Free energy of the Blume–Capel model on the honeycomb lattice

The infinite honeycomb lattice has sites A and B in each cell (x,y). The bonds are A–B, A–B(−1,0), A–B(0,−1) and their translates, where a bare letter means cell 0. Each site has a spin σ = +1, 0 or −1. The Boltzmann weight has a factor (3/5)^(σᵢσⱼ) for each bond and 5^(σᵢ²) for each site. Z sums these weights on a box of N sites with free boundaries. Bound p = lim (ln Z)/N, which is −βf per site.

Bounds are rounded outwards (lower ones down, upper ones up). Gaps and percentages come from the printed numbers.

Give the states +, 0, − independent probabilities (3/37, 2/37, 32/37) on A; (32/37, 2/37, 3/37) on B. By Gibbs–Bogoliubov, p is at least any state's entropy plus its mean log weight, here 0.4870 − 0.9215 ln(3/5) + (35/37) ln 5, so p ≥ 2.4801.

Order the sites by y, then x, then letter, and write the weight as a product of one factor W per site, which depends on that site and on a few earlier ones, its shield. Summing over the last site turns its W into a number R(shield), and so on backwards, so each site multiplies Z by between min R and max R. Moving a positive factor from some sites in one W to their translates in another leaves p unchanged, and can make R more even. Each site is numbered 0, and its shield 1, 2, … is the first k of its list, but always includes those before the semicolon, with which it interacts.
A: B(−1,0), B(0,−1); B(1,−1), B(2,−1), B(3,−1), B(−2,0), B(4,−1)
B: A; B(1,−1), B(−1,0), B(2,−1), B(3,−1), B(−2,0), B(4,−1)
Shield states are listed up to reversing all spins.

With nothing moved, only the sites that interact with site 0 matter.
A: W = (3/5)^(σ₀σ₁ + σ₀σ₂) · 5^(σ₀²), so R(++) = 9/5 + 1 + 125/9 = 751/45, R(+0) = R(0+) = 3 + 1 + 25/3 = 37/3, R(+−) = R(00) = 2×5 + 1 = 11.
B: W = (3/5)^(σ₀σ₁) · 5^(σ₀²), so R(+) = 3 + 1 + 25/3 = 37/3, R(0) = 2×5 + 1 = 11.
Hence 11 × 11 ≤ e^(2p) ≤ 751/45 × 37/3, and 2.397 ≤ p ≤ 2.664.

At k = 1, move factors from 1 of B to 0 of A.
A: W = (3/5)^(σ₀σ₁ + σ₀σ₂) · 5^(σ₀²) · (8/7)^(σ₀²), so R(++) = 72/35 + 1 + 1000/63 = 5963/315, R(+0) = R(0+) = 24/7 + 1 + 200/21 = 293/21, R(+−) = R(00) = 2×40/7 + 1 = 87/7.
B: W = (3/5)^(σ₀σ₁) · 5^(σ₀²) · (7/8)^(σ₁²), so R(+) = 21/8 + 7/8 + 175/24 = 259/24, R(0) = 2×5 + 1 = 11.
Hence 87/7 × 259/24 ≤ e^(2p) ≤ 5963/315 × 11, and 2.449 ≤ p ≤ 2.670.

At k = 2, move factors from 1 of A to 0 of B; 2 of A to 0 of B; 1 of B to 0 of A and 1,2 of A to 0,2 of B.
A: W = (3/5)^(σ₀σ₁ + σ₀σ₂) · 5^(σ₀²) · (9/10)^(σ₁² + σ₂²) · (21/20)^(σ₀²) · (9/11)^(σ₁σ₂), so R(++) = 1.253 + 0.663 + 9.665 ≈ 11.58, R(+0) = R(0+) = 2.835 + 0.900 + 7.875 = 11.61, R(+−) = 2×5.20 + 0.99 = 11.39, R(00) = 2×5.25 + 1 = 11.50.
B: W = (3/5)^(σ₀σ₁) · 5^(σ₀²) · (10/9)^(2σ₀²) · (20/21)^(σ₁²) · (11/9)^(σ₀σ₂), so R(++) = 4.31 + 0.95 + 8.02 = 13.28, R(+0) = 3.53 + 0.95 + 9.80 = 14.28, R(+−) = 2.886 + 0.952 + 11.976 ≈ 15.81, R(0+) = 7.545 + 1 + 5.051 ≈ 13.60, R(00) = 2×6.173 + 1 ≈ 13.35.
Hence, rounding outwards, 11.38 × 13.28 ≤ e^(2p) ≤ 11.61 × 15.82, and 2.509 ≤ p ≤ 2.607.

At k = 3, move factors from 1 of A to 0 of B; 2 of A to 0 of B; 1 of B to 0 of A; 1,2 of A to 0,2 of B and 1,2 of B to 0,3 of A.
A: W = (3/5)^(σ₀σ₁ + σ₀σ₂) · 5^(σ₀²) · (9/10)^(σ₁² + σ₂²) · (9/8)^(σ₀²) · (5/6)^(σ₁σ₂) · (12/13)^(σ₀σ₃), so R(+++) = 1.262 + 0.675 + 11.426 ≈ 13.36, R(++0) = 12.59, R(++−) = 1.481 + 0.675 + 9.736 ≈ 11.89, R(+0+) = R(0++) = 12.84, R(+00) = R(0+0) = 12.38, R(+0−) = R(0+−) = 11.98, R(+−+) = R(+−−) = 11.94, R(+−0) = 11.91, R(00+) = 12.29, R(000) = 12.25.
B: W = (3/5)^(σ₀σ₁) · 5^(σ₀²) · (10/9)^(2σ₀²) · (8/9)^(σ₁²) · (6/5)^(σ₀σ₂) · (13/12)^(σ₁σ₂), so R(+++) = R(++0) = R(++−) = 4.28 + 0.96 + 8.26 = 13.50, R(+0+) = R(+00) = R(+0−) = 3.292 + 0.889 + 9.145 ≈ 13.33, R(+−+) = R(+−0) = R(+−−) = 2.53 + 0.82 + 10.13 = 13.48, R(0++) = R(0+0) = R(0+−) = 7.41 + 1 + 5.14 = 13.55, R(00+) = R(000) = 2×6.173 + 1 ≈ 13.35.
Hence, rounding outwards, 11.89 × 13.32 ≤ e^(2p) ≤ 13.37 × 13.56, and 2.532 ≤ p ≤ 2.601.

Next, arbitrary moved factors are optimized for each side separately, the lower one by a local search. The upper bound is then the Markov entropy decomposition, which replaces the entropy per site by that of a site given its shield. Gaps are relative to Δ = p − 2.1716, the gain over uniformly random states, which is 0.390 at the midpoint of the best bounds.
k | shield states | p ≥ | p ≤ | gap/Δ | time
1 | 7 | 2.517 | 2.647 | 33% | 0.2 s
2 | 10 | 2.533 | 2.599 | 17% | 0.2 s
3 | 28 | 2.546 | 2.580 | 8.7% | 0.2 s
4 | 82 | 2.5568 | 2.5662 | 2.4% | 0.4 s
5 | 244 | 2.5583 | 2.5655 | 1.8% | 0.8 s
6 | 730 | 2.5603 | 2.5629 | 0.67% | 4 s
7 | 2,188 | 2.5607 | 2.5626 | 0.49% | 52 s

Adding B(2,−1) for A and B(2,−1) for B at k = 4 divides the gap by 3.6, while adding B(3,−1) for A and B(3,−1) for B at k = 5 removes 23% of it. The Bethe approximation, 2.5576, lies 0.79% of Δ below the best lower bound. At k = 5, the upper bound is 2.664 with nothing moved, 2.6461 with one-site factors, 2.5660 with pairs and 2.5655 with triples, as with all factors.

The local distribution that attains the k = 7 upper bound has, uncertified, ⟨σᵢσⱼ⟩ = −0.450 and ⟨σᵢ²⟩ = 0.936, against −0.614 and 0.946 in the product state. With the weight 5^(σᵢ²) changed to w^(σᵢ²), w = 50/11 gives p ≤ 2.4736 and w = 11/2 gives p ≤ 2.6521. As p is convex in ln w, with slope ⟨σᵢ²⟩, chords to p ≥ 2.5607 prove 0.913 ≤ ⟨σᵢ²⟩ ≤ 0.959, averaged over sites.